Orientation of ²⁰⁹Bi¹⁴N in 15 kV/cm and 50 GW/cm²

Treat ²⁰⁹Bi¹⁴N as a rigid linear rotor with B = 9.993 GHz. A static field of 15 kV/cm acts on its dipole of 4.11 D, and a nonresonant laser of 50 GW/cm², polarized along that field, acts on its polarizability anisotropy of 3.8 Å³ (B3LYP/def2-TZVPPD). The coupling is 0.5034 GHz per D·kV/cm and 0.3163 GHz per Å³·GW/cm². In units of B, rounded, with constants dropped and nuclear spin ignored,

H = J² − 3.11 cos θ − 6.01 cos²θ,

where θ is the angle between axis and field. The angular momentum J has projection M = 2 on the field. Bound the lowest energy E in this sector, and its ⟨cos θ⟩. All claims are about this model, not about experiment.

Bounds, including derived ones and the tabulated min U and max U, are rounded outwards (lower ones down, upper ones up). Slacks come from the printed numbers.

Put c = cos θ and write the state's θ dependence as (1 − c²)f(c). Then H takes f to −(1 − c²)f″ + 6cf′ + (6 − 3.11c − 6.01c²)f. Dropping the derivatives gives E ≥ −3.12, from c = 1. The field-free state f = 1 has ⟨c⟩ = 0 and ⟨c²⟩ = 1/7, so E ≤ 5.1415.

For f = exp(∫W dc) the local energy is

U = 6 − 3.11c − 6.01c² + 6cW − (1 − c²)(W′ + W²),

and Barta's inequalities put E between its least and greatest values on [−1, 1]. The least is concave in W, so finding a good polynomial W is a convex problem.

W = 0.5 gives U = 5.75 − 0.11c − 5.76c², with minima 0.10 at c = −1 and −0.12 at c = 1.

W = 0.627 + 0.88c gives U ≈ 4.7269 − 0.4515c − 0.2313c² + 1.1035c³ + 0.7744c⁴, with minima 4.618 at c = −1 and 4.599 at c = 0.37.

W = 0.641 + 0.858c − 0.191c² gives U = 4.731119 + 0.018044c − 0.084421c² − 0.100288c³ + 0.454821c⁴ − 0.327756c⁵ + 0.036481c⁶, with minima 4.72496 at c = −0.26, 4.72494 at c = 0.56 and 4.72800 at c = 1.

In the table, Ritz's upper bound uses a polynomial f of one degree more than W. Degree 25 gives E ≤ 4.73467604, which is 0.407 below the field-free state's energy. Slack is the distance from min U up to that bound, relative to 0.407. The moments are those of the dual optimum, an uncertified distribution on the lowest points of U.

degree of W | min U | slack | max U | Ritz | ⟨c⟩ | ⟨c²⟩ | time
0 | −0.2 | 1210% | 5.8 | 4.88 | 0.000 | 1.000 | 20 ms
1 | 4.59 | 36% | 6.0 | 4.7441 | 0.248 | 0.223 | 50 ms
2 | 4.7249 | 2.4% | 5.55 | 4.73548 | 0.195 | 0.196 | 80 ms
3 | 4.7278 | 1.7% | 5.18 | 4.734702 | 0.202 | 0.195 | 100 ms
5 | 4.73432 | 0.087% | 4.747 | 4.73467605 | 0.204 | 0.193 | 100 ms
7 | 4.7346674 | 0.0021% | 4.7406 | 4.73467604 | 0.204 | 0.192 | 200 ms

The state of degree 25 has ⟨c⟩ = 0.204 and ⟨c²⟩ = 0.192. Altogether 4.7346674 ≤ E ≤ 4.73467604, or about 47.31 GHz for ²⁰⁹Bi¹⁴N. Ritz's bound is at least as close as Barta's in every row. The constant W = 3.11/6 would make U flat, and the bound exact, if the cos²θ coupling were W² ≈ 0.269 in place of 6.01.

E is concave in the coupling x = 3.11 of cos θ, with slope −⟨cos θ⟩. Lower bounds on either side (each from its own W), with the Ritz bound at x (rounded up), therefore enclose the slope. W of degree 0 gives E ≥ −0.1 at x = −6.89 and E ≥ −0.1 at 13.11, so (−0.1 − 4.8)/10 ≤ ⟨cos θ⟩ ≤ (4.8 + 0.1)/10, or −0.49 ≤ ⟨cos θ⟩ ≤ 0.49. W of degree 1 gives E ≥ 5.03 at x = 0.11 and E ≥ 3.69 at 6.11, so (5.03 − 4.74)/3 ≤ ⟨cos θ⟩ ≤ (4.74 − 3.69)/3, or 0.09 ≤ ⟨cos θ⟩ ≤ 0.35. W of degree 7 gives E ≥ 4.74075 at x = 3.08 and E ≥ 4.728532 at 3.14, so (4.74075 − 4.734677)/0.03 ≤ ⟨cos θ⟩ ≤ (4.734677 − 4.728532)/0.03, or 0.2024 ≤ ⟨cos θ⟩ ≤ 0.2049. The mean dipole of ²⁰⁹Bi¹⁴N along the field is between 0.831 and 0.843 D.

Gaps and ratios use the printed bounds unless stated. Intermediate decimals and uncertified values are each rounded from full precision. The final lower bound is the table's at degree 7.